Three-index inequalities that P, Q and G leave violated

Example 1: methyl hypochlorite, in the valence orbitals of 6-31G

Methyl hypochlorite (CH₃ClO, SMILES COCl). Its nuclei are fixed at these points, in Å:
C 0.277 −1.52 0
O −0.634 −0.46 0
Cl 0.115 1.073 0
H4 0.907 −1.52 −0.895
H5 −0.356 −2.409 0
H6 0.907 −1.52 0.895
We keep 20 electrons in 15 localized RHF/6-31G valence orbitals, freeze 14 core electrons and leave out everything beyond the span of the intrinsic atomic orbitals (built on a minimal ANO-RCC basis). Filled in Hartree–Fock: 1 = σ(C–O), 2 = σ(C–H4), 3 = σ(C–H5), 4 = σ(C–H6), 5 = sp(O), 6 = pz(O), 7 = σ(O–Cl), 8 = s(Cl), 9 = p(Cl), 10 = pz(Cl). Empty: 11 = σ*(C–O), 12 = σ*(C–H4), 13 = σ*(C–H5), 14 = σ*(C–H6), 15 = σ*(O–Cl).

H is the Hamiltonian in these orbitals, defined by its integrals rounded to doubles, and E₀ is its lowest singlet energy, in this finite basis and not the continuum. Energies are in millihartree, measured from the Hartree–Fock energy, rounded to −573.79905 hartree. Hartree–Fock means the solution that our iterations reach, which need not be the lowest. Bounds are proved, rounding errors included, and other numbers are only computed. The bounds are rounded outwards, and the windows between them come from the printed numbers. A solve can stop short of its optimum, usually by under 0.1 millihartree, so two solves of the same program can differ slightly.

A lower bound L comes from a semidefinite program that writes H − L as a sum of squares, plus terms that vanish at this electron number and spin. The P, Q and G conditions supply the squares O†O in which O is a sum of terms a_p a_q (P), of terms a†_p a†_q (Q), or of terms a†_p a_q and a constant (G). The T2′ condition supplies (C + u)†(C + u) + (C + v)(C + v)†, whose three-body parts cancel. Here C is a sum of cubic terms a†_p a_q a_r, and u and v are sums of single annihilators. The T1 condition supplies C†C + CC† with C a sum of terms a_p a_q a_r. For a singlet, T1 and T2′ each split by the spin of C, into a doublet and a quartet part. The quartet part of T2′ has no u or v, so it is plain T2. The dual program minimizes the energy over one- and two-electron density matrices that give the vanishing terms a zero mean and no allowed square a negative one. No real state need have these relaxed density matrices. A square's mean is a quadratic form in its coefficients, so each condition says that this form's matrix has no negative eigenvalue. To write it, we normal-order the terms with respect to Hartree–Fock, and count distinct products of spin-orbital operators as orthonormal.

An upper bound comes from a trial state, for which we try two or more choices of orbitals and starting point, suggested by a rough solve with the whole T2′ doublet, and keep the most promising. Apart from the bound, we compute the state's second-order perturbation correction, from a random sample of its terms if there are too many to sum.

A selected-CI trial state of about 200,000 determinants in natural orbitals gives E₀ ≤ −131.6, and second-order perturbation theory would lower its energy by 0.01. P, Q and G give E₀ ≥ −163.7, so the window between the bounds is 32.1 wide.

We show by hand that no state has the relaxed density matrices of P, Q and G. Any C that is cubic in creators and annihilators has {C†, C} = C†C + CC† ≥ 0, and this anticommutator is at most a two-electron operator. To find short C that violate it, we take the terms that weigh most in the lowest eigenvectors of the T1 and T2 matrices, up to 900 for each spin and symmetry, and run a beam search over sums of up to four of them. Here are a few, picked for both violation and variety, with their coefficients rounded to integers. Spin orbitals are written as an orbital's number and a spin, n is a†a, and means are in thousandths. Everything is real, so ⟨{B†, A}⟩ = ⟨{A†, B}⟩.

Inequality 1 is of type T1, on 4 = σ(C–H6), 11 = σ*(C–O) and 14 = σ*(C–H6).
Let C = a14↑ a4↑ a11↓.
{C†, C} = 1 − n4↑ − n14↑ − n11↓ + n4↑ n14↑ + n4↑ n11↓ + n11↓ n14↑
operator | trial state | relaxed
n4↑ | 988.62 | 984.83
n14↑ | 11.83 | 15.30
n11↓ | 14.91 | 19.75
n4↑ n14↑ | 1.78 | 0.72
n4↑ n11↓ | 14.11 | 11.66
n11↓ n14↑ | 0.94 | 7.14
At the relaxed density matrices:
⟨{C†, C}⟩ = 1000 − 984.83 − 15.30 − 19.75 + 0.72 + 11.66 + 7.14 = −0.36
That is negative, where the trial state gives 1.47. Imposing T1 on this triple of orbitals, with every choice of spins, raises the lower bound by 0.02.

Inequality 2 is of type T2, on 2 = σ(C–H4), 3 = σ(C–H5), 13 = σ*(C–H5) and 15 = σ*(O–Cl).
Let A = a†15↓ a13↑ a3↑ and B = a†3↓ a3↑ a2↑.
{A†, A} = n15↓ + n3↑ n13↑ − n3↑ n15↓ − n13↑ n15↓
{B†, B} = n3↓ + n2↑ n3↑ − n2↑ n3↓ − n3↑ n3↓
{A†, B} = a†13↑ a†3↓ a15↓ a2↑
operator | trial state | relaxed
n15↓ | 35.48 | 44.47
n3↑ n13↑ | 1.31 | 0.61
n3↑ n15↓ | 34.80 | 37.07
n13↑ n15↓ | 0.55 | 8.26
a†13↑ a†3↓ a15↓ a2↑ | 0.07 | 0.94
n3↓ | 988.16 | 984.27
n2↑ n3↑ | 976.99 | 975.40
n2↑ n3↓ | 977.66 | 975.40
n3↑ n3↓ | 985.23 | 982.89
At the relaxed density matrices:
⟨{A†, A}⟩ = 44.47 + 0.61 − 37.07 − 8.26 = −0.25
⟨{B†, B}⟩ = 984.27 + 975.40 − 975.40 − 982.89 = 1.38
⟨{A†, B}⟩ = 0.94
Take C = 2A − B. Then ⟨{C†, C}⟩ = −4·0.25 + 1.38 − 4·0.94 = −3.38.
That is negative, where the trial state gives 7.74. Imposing T2′ on these triples of orbitals, with every choice of spins and any u and v, raises the lower bound by less than 0.01.

Inequality 3 is of type T1, on 2 = σ(C–H4), 4 = σ(C–H6), 12 = σ*(C–H4) and 14 = σ*(C–H6).
Let A = a14↑ a12↑ a2↑ and B = a14↑ a12↑ a4↑.
{A†, A} = 1 − n2↑ − n12↑ − n14↑ + n2↑ n12↑ + n2↑ n14↑ + n12↑ n14↑
{B†, B} = 1 − n4↑ − n12↑ − n14↑ + n4↑ n12↑ + n4↑ n14↑ + n12↑ n14↑
{A†, B} = −a†2↑ a4↑ + n12↑ a†2↑ a4↑ + n14↑ a†2↑ a4↑
operator | trial state | relaxed
n2↑ | 988.62 | 984.83
n12↑ | 11.83 | 15.30
n14↑ | 11.83 | 15.30
n2↑ n12↑ | 1.78 | 0.72
n2↑ n14↑ | 11.23 | 9.26
n12↑ n14↑ | 0.21 | 5.93
a†2↑ a4↑ | 1.19 | 0.40
n12↑ a†2↑ a4↑ | 0.78 | 0.73
n14↑ a†2↑ a4↑ | 0.78 | 0.73
n4↑ | 988.62 | 984.83
n4↑ n12↑ | 11.24 | 9.26
n4↑ n14↑ | 1.78 | 0.72
At the relaxed density matrices:
⟨{A†, A}⟩ = 1000 − 984.83 − 15.30 − 15.30 + 0.72 + 9.26 + 5.93 = 0.48
⟨{B†, B}⟩ = 1000 − 984.83 − 15.30 − 15.30 + 9.26 + 0.72 + 5.93 = 0.48
⟨{A†, B}⟩ = −0.40 + 0.73 + 0.73 = 1.06
Take C = A − B. Then ⟨{C†, C}⟩ = 0.48 + 0.48 − 2·1.06 = −1.16.
That is negative, where the trial state gives 1.15. Imposing T1 on these triples of orbitals, with every choice of spins, raises the lower bound by 0.02.

Inequality 4 is of type T2, on 2 = σ(C–H4), 3 = σ(C–H5), 4 = σ(C–H6) and 14 = σ*(C–H6).
Let A = a†3↑ a14↑ a4↑ and B = a†2↑ a14↑ a4↑.
{A†, A} = n3↑ − n3↑ n4↑ − n3↑ n14↑ + n4↑ n14↑
{B†, B} = n2↑ − n2↑ n4↑ − n2↑ n14↑ + n4↑ n14↑
{A†, B} = a†2↑ a3↑ − n4↑ a†2↑ a3↑ − n14↑ a†2↑ a3↑
operator | trial state | relaxed
n3↑ | 988.16 | 984.27
n3↑ n4↑ | 976.99 | 975.40
n3↑ n14↑ | 11.24 | 9.43
n4↑ n14↑ | 1.78 | 0.72
a†2↑ a3↑ | 1.25 | 0.76
n4↑ a†2↑ a3↑ | 1.26 | 1.45
n14↑ a†2↑ a3↑ | −0.10 | −1.32
n2↑ | 988.62 | 984.83
n2↑ n4↑ | 977.43 | 975.97
n2↑ n14↑ | 11.23 | 9.26
At the relaxed density matrices:
⟨{A†, A}⟩ = 984.27 − 975.40 − 9.43 + 0.72 = 0.16
⟨{B†, B}⟩ = 984.83 − 975.97 − 9.26 + 0.72 = 0.32
⟨{A†, B}⟩ = 0.76 − 1.45 + 1.32 = 0.63
Take C = A − B. Then ⟨{C†, C}⟩ = 0.16 + 0.32 − 2·0.63 = −0.78.
That is negative, where the trial state gives 3.27. Imposing T2′ on these triples of orbitals, with every choice of spins and any u and v, raises the lower bound by 0.03.

Inequality 5 is of type T1, on 2 = σ(C–H4), 11 = σ*(C–O) and 12 = σ*(C–H4).
Let A = a12↑ a2↑ a11↓ and B = a12↑ a11↑ a2↓.
{A†, A} = 1 − n2↑ − n12↑ − n11↓ + n2↑ n12↑ + n2↑ n11↓ + n11↓ n12↑
{B†, B} = 1 − n11↑ − n12↑ − n2↓ + n11↑ n12↑ + n2↓ n11↑ + n2↓ n12↑
{A†, B} = a†2↑ a†11↓ a2↓ a11↑
operator | trial state | relaxed
n2↑ | 988.62 | 984.83
n12↑ | 11.83 | 15.30
n11↓ | 14.91 | 19.75
n2↑ n12↑ | 1.78 | 0.72
n2↑ n11↓ | 14.11 | 11.66
n11↓ n12↑ | 0.95 | 7.14
a†2↑ a†11↓ a2↓ a11↑ | −0.06 | −0.73
n11↑ | 14.91 | 19.75
n2↓ | 988.62 | 984.83
n11↑ n12↑ | 0.38 | 6.79
n2↓ n11↑ | 14.11 | 11.66
n2↓ n12↑ | 2.68 | 1.43
At the relaxed density matrices:
⟨{A†, A}⟩ = 1000 − 984.83 − 15.30 − 19.75 + 0.72 + 11.66 + 7.14 = −0.36
⟨{B†, B}⟩ = 1000 − 19.75 − 15.30 − 984.83 + 6.79 + 11.66 + 1.43 = 0.00
⟨{A†, B}⟩ = −0.73
Take C = A + B. Then ⟨{C†, C}⟩ = −0.36 + 0.00 − 2·0.73 = −1.82.
That is negative, where the trial state gives 3.17. Imposing T1 on these triples of orbitals, with every choice of spins, raises the lower bound by 0.02.

Inequality 6 is of type T2, on 1 = σ(C–O), 2 = σ(C–H4), 4 = σ(C–H6), 12 = σ*(C–H4), 13 = σ*(C–H5) and 14 = σ*(C–H6).
Let A = a†1↓ a12↑ a2↑, B = a†1↓ a14↑ a4↑ and D = a†13↓ a4↑ a2↑.
{A†, A} = n1↓ + n2↑ n12↑ − n1↓ n2↑ − n1↓ n12↑
{B†, B} = n1↓ + n4↑ n14↑ − n1↓ n4↑ − n1↓ n14↑
{D†, D} = n13↓ + n2↑ n4↑ − n2↑ n13↓ − n4↑ n13↓
{A†, B} = a†2↑ a†12↑ a14↑ a4↑
{A†, D} = −a†12↑ a†13↓ a1↓ a4↑
{B†, D} = a†14↑ a†13↓ a1↓ a2↑
operator | trial state | relaxed
n1↓ | 987.86 | 984.47
n2↑ n12↑ | 1.78 | 0.72
n1↓ n2↑ | 977.07 | 974.85
n1↓ n12↑ | 11.17 | 10.43
a†2↑ a†12↑ a14↑ a4↑ | −0.23 | −0.11
a†12↑ a†13↓ a1↓ a4↑ | 3.52 | 26.78
n4↑ n14↑ | 1.78 | 0.72
n1↓ n4↑ | 977.07 | 974.85
n1↓ n14↑ | 11.17 | 10.43
a†14↑ a†13↓ a1↓ a2↑ | 3.52 | 26.78
n13↓ | 11.34 | 15.44
n2↑ n4↑ | 977.43 | 975.97
n2↑ n13↓ | 10.64 | 9.08
n4↑ n13↓ | 10.64 | 9.09
At the relaxed density matrices:
⟨{A†, A}⟩ = 984.47 + 0.72 − 974.85 − 10.43 = −0.09
⟨{B†, B}⟩ = 984.47 + 0.72 − 974.85 − 10.43 = −0.09
⟨{D†, D}⟩ = 15.44 + 975.97 − 9.08 − 9.09 = 973.24
⟨{A†, B}⟩ = −0.11
⟨{A†, D}⟩ = −26.78
⟨{B†, D}⟩ = 26.78
Take C = 15A − 15B + D. Then ⟨{C†, C}⟩ = −225·0.09 − 225·0.09 + 973.24 + 450·0.11 − 30·26.78 − 30·26.78 = −624.56.
That is negative, where the trial state gives 1489.79. Imposing T2′ on these triples of orbitals, with every choice of spins and any u and v, raises the lower bound by 0.18.

Inequality 7 is of type T1, on 2 = σ(C–H4), 3 = σ(C–H5), 4 = σ(C–H6), 11 = σ*(C–O) and 13 = σ*(C–H5).
Let A = a13↑ a3↑ a11↓, B = a11↑ a3↑ a13↓, D = a4↑ a3↑ a2↓ and F = a3↑ a2↑ a4↓.
{A†, A} = 1 − n3↑ − n13↑ − n11↓ + n3↑ n13↑ + n3↑ n11↓ + n11↓ n13↑
{B†, B} = 1 − n3↑ − n11↑ − n13↓ + n3↑ n11↑ + n3↑ n13↓ + n11↑ n13↓
{D†, D} = 1 − n3↑ − n4↑ − n2↓ + n3↑ n4↑ + n2↓ n3↑ + n2↓ n4↑
{F†, F} = 1 − n2↑ − n3↑ − n4↓ + n2↑ n3↑ + n2↑ n4↓ + n3↑ n4↓
{A†, B} = a†13↑ a†11↓ a13↓ a11↑
{A†, D} = a†13↑ a†11↓ a2↓ a4↑
{A†, F} = −a†13↑ a†11↓ a4↓ a2↑
{B†, D} = a†11↑ a†13↓ a2↓ a4↑
{B†, F} = −a†11↑ a†13↓ a4↓ a2↑
{D†, F} = −a†4↑ a†2↓ a4↓ a2↑
operator | trial state | relaxed
n3↑ | 988.16 | 984.27
n13↑ | 11.34 | 15.44
n11↓ | 14.91 | 19.75
n3↑ n13↑ | 1.31 | 0.61
n3↑ n11↓ | 14.00 | 11.67
n11↓ n13↑ | 0.80 | 7.18
a†13↑ a†11↓ a13↓ a11↑ | 0.55 | 0.05
a†13↑ a†11↓ a2↓ a4↑ | 5.98 | 29.84
a†13↑ a†11↓ a4↓ a2↑ | 5.98 | 29.84
n11↑ | 14.91 | 19.75
n13↓ | 11.34 | 15.44
n3↑ n11↑ | 14.05 | 12.32
n3↑ n13↓ | 2.07 | 1.20
n11↑ n13↓ | 0.80 | 7.18
a†11↑ a†13↓ a2↓ a4↑ | 5.98 | 29.84
a†11↑ a†13↓ a4↓ a2↑ | 5.98 | 29.84
n4↑ | 988.62 | 984.83
n2↓ | 988.62 | 984.83
n3↑ n4↑ | 976.99 | 975.40
n2↓ n3↑ | 977.66 | 975.40
n2↓ n4↑ | 978.08 | 975.99
a†4↑ a†2↓ a4↓ a2↑ | 0.65 | 0.02
n2↑ | 988.62 | 984.83
n4↓ | 988.62 | 984.83
n2↑ n3↑ | 976.99 | 975.40
n2↑ n4↓ | 978.08 | 975.99
n3↑ n4↓ | 977.66 | 975.41
At the relaxed density matrices:
⟨{A†, A}⟩ = 1000 − 984.27 − 15.44 − 19.75 + 0.61 + 11.67 + 7.18 = 0.00
⟨{B†, B}⟩ = 1000 − 984.27 − 19.75 − 15.44 + 12.32 + 1.20 + 7.18 = 1.24
⟨{D†, D}⟩ = 1000 − 984.27 − 984.83 − 984.83 + 975.40 + 975.40 + 975.99 = 972.86
⟨{F†, F}⟩ = 1000 − 984.83 − 984.27 − 984.83 + 975.40 + 975.99 + 975.41 = 972.87
⟨{A†, B}⟩ = 0.05
⟨{A†, D}⟩ = 29.84
⟨{A†, F}⟩ = −29.84
⟨{B†, D}⟩ = 29.84
⟨{B†, F}⟩ = −29.84
⟨{D†, F}⟩ = −0.02
Take C = 15A + 11B − D + F. Then ⟨{C†, C}⟩ = 225·0.00 + 121·1.24 + 972.86 + 972.87 + 330·0.05 − 30·29.84 − 30·29.84 − 22·29.84 − 22·29.84 + 2·0.02 = −991.05.
That is negative, where the trial state gives 2181.75. Imposing T1 on these triples of orbitals, with every choice of spins, raises the lower bound by 0.16.

Now we try longer operators. For each condition below we find the lowest eigenvector of its whole matrix at the relaxed density matrices of P, Q and G. We rank its cubic terms by their squared coefficient times their diagonal element's height above that eigenvalue. We take the highest, with every choice of spins on the same orbitals, and impose the condition on those alone, with any u and v for T2′. The eigenvalues are those of that smaller matrix, in thousandths. A negative eigenvalue is a violation, and any above −0.05 is shown as 0.

T1 quartet:
cubic terms | lowest eigenvalue | fifth | E₀ ≥ | gain
10 | −1.2 | 0 | −163.6 | 0.1
30 | −2.5 | −0.2 | −163.3 | 0.4
100 | −3.4 | −2.0 | −162.0 | 1.7
455 (all) | −3.6 | −2.9 | −159.0 | 4.7

T2 quartet:
cubic terms | lowest eigenvalue | fifth | E₀ ≥ | gain
10 | 0 | 0 | −163.7 | 0.0
30 | −5.2 | −1.8 | −161.9 | 1.8
100 | −8.8 | −5.7 | −158.7 | 5.0
300 | −9.9 | −6.7 | −154.8 | 8.9
1575 (all) | −10.2 | −9.3 | −146.0 | 17.7

T2′ doublet:
cubic terms | lowest eigenvalue | fifth | E₀ ≥ | gain
16 | −2.8 | 0 | −163.4 | 0.3
52 | −14.9 | −3.0 | −160.3 | 3.4
157 | −20.4 | −8.8 | −155.4 | 8.3
437 | −24.1 | −14.2 | −144.6 | 19.1
1364 | −25.2 | −17.4 | −136.2 | 27.5
3375 (all) | −25.4 | −20.2 | −132.5 | 31.2

Example 2: formaldehyde oxide with its H4–C–O2–O3 dihedral at 45°, in the valence orbitals of 6-31G

The definitions and methods carry over from above, with every symbol now referring to this example.

Formaldehyde oxide (CH₂O₂, SMILES C=[O+][O-], with its heavy atoms numbered from the left), turned about its C–O2 bond so that the dihedral H4–C–O2–O3 is 45° (from 0°). Its nuclei are fixed at these points, in Å:
C 0.067 0.194 −1.061
O2 0.141 −0.41 0.035
O3 −0.196 0.159 1.145
H4 0.414 1.211 −1.201
H5 −0.37 −0.368 −1.871
We keep 18 electrons in 14 localized RHF/6-31G valence orbitals, freeze 6 core electrons and leave out everything beyond the span of the intrinsic atomic orbitals (built on a minimal ANO-RCC basis). Filled in Hartree–Fock: 1 = σ(C–O2), 2 = π(C–O2), 3 = σ(C–H4), 4 = σ(C–H5), 5 = sp(O2), 6 = σ(O2–O3), 7 = s(O3), 8 = p(O3), 9 = p′(O3). Empty: 10 = σ*(C–O2), 11 = π*(C–O2), 12 = σ*(C–H4), 13 = σ*(C–H5), 14 = σ*(O2–O3).

Energies are in millihartree, measured from the Hartree–Fock energy, rounded to −188.43053 hartree.

A selected-CI trial state of about 1 million determinants in natural orbitals gives E₀ ≤ −192.8, and second-order perturbation theory would lower its energy by less than 0.01. P, Q and G give E₀ ≥ −238.7, so the window between the bounds is 45.9 wide.

Inequality 1 is of type T1, on 3 = σ(C–H4), 11 = π*(C–O2) and 12 = σ*(C–H4).
Let C = a12↑ a11↑ a3↑.
{C†, C} = 1 − n3↑ − n11↑ − n12↑ + n3↑ n11↑ + n3↑ n12↑ + n11↑ n12↑
operator | trial state | relaxed
n3↑ | 987.91 | 982.86
n11↑ | 120.05 | 139.48
n12↑ | 11.96 | 16.60
n3↑ n11↑ | 117.29 | 129.99
n3↑ n12↑ | 2.28 | 0.90
n11↑ n12↑ | 1.52 | 6.97
At the relaxed density matrices:
⟨{C†, C}⟩ = 1000 − 982.86 − 139.48 − 16.60 + 129.99 + 0.90 + 6.97 = −1.08
That is negative, where the trial state gives 1.17. Imposing T1 on this triple of orbitals, with every choice of spins, raises the lower bound by 0.02.

Inequality 2 is of type T1, on 3 = σ(C–H4), 11 = π*(C–O2) and 12 = σ*(C–H4).
Let C = a12↑ a11↑ a3↓.
{C†, C} = 1 − n11↑ − n12↑ − n3↓ + n11↑ n12↑ + n3↓ n11↑ + n3↓ n12↑
operator | trial state | relaxed
n11↑ | 120.05 | 139.48
n12↑ | 11.96 | 16.60
n3↓ | 987.91 | 982.86
n11↑ n12↑ | 1.52 | 6.97
n3↓ n11↑ | 117.55 | 129.65
n3↓ n12↑ | 2.99 | 1.32
At the relaxed density matrices:
⟨{C†, C}⟩ = 1000 − 139.48 − 16.60 − 982.86 + 6.97 + 129.65 + 1.32 = −1.00
That is negative, where the trial state gives 2.14. Imposing T1 on this triple of orbitals, with every choice of spins, raises the lower bound by 0.02.

Inequality 3 is of type T2, on 11 = π*(C–O2) and 13 = σ*(C–H5).
Let C = a†13↓ a13↑ a11↑.
{C†, C} = n13↓ + n11↑ n13↑ − n11↑ n13↓ − n13↑ n13↓
operator | trial state | relaxed
n13↓ | 11.82 | 16.88
n11↑ n13↑ | 1.39 | 6.54
n11↑ n13↓ | 2.89 | 9.00
n13↑ n13↓ | 8.41 | 14.74
At the relaxed density matrices:
⟨{C†, C}⟩ = 16.88 + 6.54 − 9.00 − 14.74 = −0.32
That is negative, where the trial state gives 1.91. Imposing T2′ on this triple of orbitals, with every choice of spins and any u and v, raises the lower bound by less than 0.01.

Inequality 4 is of type T1, on 4 = σ(C–H5), 11 = π*(C–O2) and 13 = σ*(C–H5).
Let C = a13↑ a11↑ a4↑.
{C†, C} = 1 − n4↑ − n11↑ − n13↑ + n4↑ n11↑ + n4↑ n13↑ + n11↑ n13↑
operator | trial state | relaxed
n4↑ | 987.37 | 982.14
n11↑ | 120.05 | 139.48
n13↑ | 11.82 | 16.88
n4↑ n11↑ | 117.16 | 129.78
n4↑ n13↑ | 2.13 | 1.21
n11↑ n13↑ | 1.39 | 6.54
At the relaxed density matrices:
⟨{C†, C}⟩ = 1000 − 982.14 − 139.48 − 16.88 + 129.78 + 1.21 + 6.54 = −0.97
That is negative, where the trial state gives 1.44. Imposing T1 on this triple of orbitals, with every choice of spins, raises the lower bound by 0.02.

Inequality 5 is of type T2, on 4 = σ(C–H5), 11 = π*(C–O2), 13 = σ*(C–H5) and 14 = σ*(O2–O3).
Let A = a†14↓ a13↓ a4↑ and B = a†14↓ a11↓ a4↑.
{A†, A} = n14↓ + n4↑ n13↓ − n4↑ n14↓ − n13↓ n14↓
{B†, B} = n14↓ + n4↑ n11↓ − n4↑ n14↓ − n11↓ n14↓
{A†, B} = n4↑ a†13↓ a11↓ − n14↓ a†13↓ a11↓
operator | trial state | relaxed
n14↓ | 32.92 | 42.56
n4↑ n13↓ | 2.73 | 1.57
n4↑ n14↓ | 32.37 | 34.96
n13↓ n14↓ | 0.46 | 9.13
n4↑ a†13↓ a11↓ | 5.65 | 8.52
n14↓ a†13↓ a11↓ | 0.39 | 0.62
n4↑ n11↓ | 117.44 | 129.93
n11↓ n14↓ | 8.53 | 15.36
At the relaxed density matrices:
⟨{A†, A}⟩ = 42.56 + 1.57 − 34.96 − 9.13 = 0.04
⟨{B†, B}⟩ = 42.56 + 129.93 − 34.96 − 15.36 = 122.17
⟨{A†, B}⟩ = 8.52 − 0.62 = 7.90
Take C = 15A − B. Then ⟨{C†, C}⟩ = 225·0.04 + 122.17 − 30·7.90 = −105.83.
That is negative, where the trial state gives 586.16. Imposing T2′ on these triples of orbitals, with every choice of spins and any u and v, raises the lower bound by less than 0.01.

Inequality 6 is of type T2, on 2 = π(C–O2), 3 = σ(C–H4), 9 = p′(O3), 11 = π*(C–O2) and 12 = σ*(C–H4).
Let A = a†3↓ a12↑ a3↑, B = a†9↓ a11↑ a3↑ and D = a†2↓ a11↑ a3↑.
{A†, A} = n3↓ + n3↑ n12↑ − n3↑ n3↓ − n3↓ n12↑
{B†, B} = n9↓ + n3↑ n11↑ − n3↑ n9↓ − n9↓ n11↑
{D†, D} = n2↓ + n3↑ n11↑ − n2↓ n3↑ − n2↓ n11↑
{A†, B} = −a†12↑ a†9↓ a3↓ a11↑
{A†, D} = −a†12↑ a†2↓ a3↓ a11↑
{B†, D} = a†2↓ a9↓ − n3↑ a†2↓ a9↓ − n11↑ a†2↓ a9↓
operator | trial state | relaxed
n3↓ | 987.91 | 982.86
n3↑ n12↑ | 2.28 | 0.90
n3↑ n3↓ | 984.37 | 981.57
n3↓ n12↑ | 2.99 | 1.32
a†12↑ a†9↓ a3↓ a11↑ | 5.75 | 8.99
a†12↑ a†2↓ a3↓ a11↑ | −5.70 | −8.59
n9↓ | 924.44 | 911.81
n3↑ n11↑ | 117.29 | 129.99
n3↑ n9↓ | 914.01 | 899.66
n9↓ n11↑ | 86.45 | 99.79
a†2↓ a9↓ | 36.80 | 39.42
n3↑ a†2↓ a9↓ | 35.76 | 37.66
n11↑ a†2↓ a9↓ | 28.03 | 29.98
n2↓ | 958.00 | 953.17
n2↓ n3↑ | 947.05 | 940.88
n2↓ n11↑ | 89.19 | 102.86
At the relaxed density matrices:
⟨{A†, A}⟩ = 982.86 + 0.90 − 981.57 − 1.32 = 0.87
⟨{B†, B}⟩ = 911.81 + 129.99 − 899.66 − 99.79 = 42.35
⟨{D†, D}⟩ = 953.17 + 129.99 − 940.88 − 102.86 = 39.42
⟨{A†, B}⟩ = −8.99
⟨{A†, D}⟩ = 8.59
⟨{B†, D}⟩ = 39.42 − 37.66 − 29.98 = −28.22
Take C = 8A + B − D. Then ⟨{C†, C}⟩ = 64·0.87 + 42.35 + 39.42 − 16·8.99 − 16·8.59 + 2·28.22 = −87.39.
That is negative, where the trial state gives 132.22. Imposing T2′ on these triples of orbitals, with every choice of spins and any u and v, raises the lower bound by 0.13.

Inequality 7 is of type T2, on 3 = σ(C–H4), 4 = σ(C–H5), 10 = σ*(C–O2), 12 = σ*(C–H4) and 13 = σ*(C–H5).
Let A = a†13↓ a12↓ a3↑, B = a†4↓ a3↓ a3↑, D = a†12↑ a10↑ a3↑ and F = a†3↓ a12↓ a10↑.
{A†, A} = n13↓ + n3↑ n12↓ − n3↑ n13↓ − n12↓ n13↓
{B†, B} = n4↓ + n3↑ n3↓ − n3↑ n4↓ − n3↓ n4↓
{D†, D} = n12↑ + n3↑ n10↑ − n3↑ n12↑ − n10↑ n12↑
{F†, F} = n3↓ − n3↓ n10↑ + n10↑ n12↓ − n3↓ n12↓
{A†, B} = a†4↓ a†12↓ a13↓ a3↓
{A†, D} = a†12↑ a†12↓ a13↓ a10↑
{A†, F} = −a†3↑ a†3↓ a13↓ a10↑
{B†, D} = a†12↑ a†3↓ a4↓ a10↑
{B†, F} = 0
{D†, F} = −a†3↑ a†3↓ a12↓ a12↑
operator | trial state | relaxed
n13↓ | 11.82 | 16.88
n3↑ n12↓ | 2.99 | 1.32
n3↑ n13↓ | 11.12 | 10.73
n12↓ n13↓ | 0.23 | 6.14
a†4↓ a†12↓ a13↓ a3↓ | −3.84 | −5.41
a†12↑ a†12↓ a13↓ a10↑ | −0.44 | −1.51
a†3↑ a†3↓ a13↓ a10↑ | 6.95 | 33.09
n4↓ | 987.37 | 982.14
n3↑ n3↓ | 984.37 | 981.57
n3↑ n4↓ | 976.06 | 970.71
n3↓ n4↓ | 975.55 | 970.70
a†12↑ a†3↓ a4↓ a10↑ | 0.16 | 0.67
n12↑ | 11.96 | 16.60
n3↑ n10↑ | 15.28 | 14.17
n3↑ n12↑ | 2.28 | 0.90
n10↑ n12↑ | 0.34 | 6.76
a†3↑ a†3↓ a12↓ a12↑ | −87.51 | −107.29
n3↓ | 987.91 | 982.86
n3↓ n10↑ | 15.48 | 14.12
n10↑ n12↓ | 0.74 | 6.95
n3↓ n12↓ | 2.28 | 0.90
At the relaxed density matrices:
⟨{A†, A}⟩ = 16.88 + 1.32 − 10.73 − 6.14 = 1.33
⟨{B†, B}⟩ = 982.14 + 981.57 − 970.71 − 970.70 = 22.30
⟨{D†, D}⟩ = 16.60 + 14.17 − 0.90 − 6.76 = 23.11
⟨{F†, F}⟩ = 982.86 − 14.12 + 6.95 − 0.90 = 974.79
⟨{A†, B}⟩ = −5.41
⟨{A†, D}⟩ = −1.51
⟨{A†, F}⟩ = −33.09
⟨{B†, D}⟩ = 0.67
⟨{D†, F}⟩ = 107.29
Take C = 15A + 3B − 3D + F. Then ⟨{C†, C}⟩ = 225·1.33 + 9·22.30 + 9·23.11 + 974.79 − 90·5.41 + 90·1.51 − 30·33.09 − 18·0.67 − 6·107.29 = −316.77.
That is negative, where the trial state gives 1109.70. Imposing T2′ on these triples of orbitals, with every choice of spins and any u and v, raises the lower bound by 0.13.

Now we try longer operators.

T1 doublet:
cubic terms | lowest eigenvalue | fifth | E₀ ≥ | gain
15 | −4.2 | 0 | −237.7 | 1.0
37 | −7.6 | −2.0 | −236.3 | 2.4
140 | −9.7 | −3.7 | −233.8 | 4.9
394 | −10.7 | −7.5 | −228.7 | 10.0
910 (all) | −11.0 | −9.7 | −220.5 | 18.2

T2 quartet:
cubic terms | lowest eigenvalue | fifth | E₀ ≥ | gain
10 | −1.0 | 0 | −238.6 | 0.1
30 | −4.8 | 0 | −237.6 | 1.1
100 | −7.5 | −2.3 | −235.8 | 2.9
300 | −9.4 | −4.3 | −232.6 | 6.1
1274 (all) | −10.2 | −8.9 | −218.0 | 20.7

T2′ doublet:
cubic terms | lowest eigenvalue | fifth | E₀ ≥ | gain
13 | 0 | 0 | −238.7 | 0.0
46 | −3.0 | 0 | −238.7 | 0.0
162 | −14.8 | −0.5 | −236.5 | 2.2
473 | −23.9 | −9.1 | −223.5 | 15.2
1398 | −28.8 | −17.2 | −203.4 | 35.3
2744 (all) | −29.6 | −22.4 | −195.0 | 43.7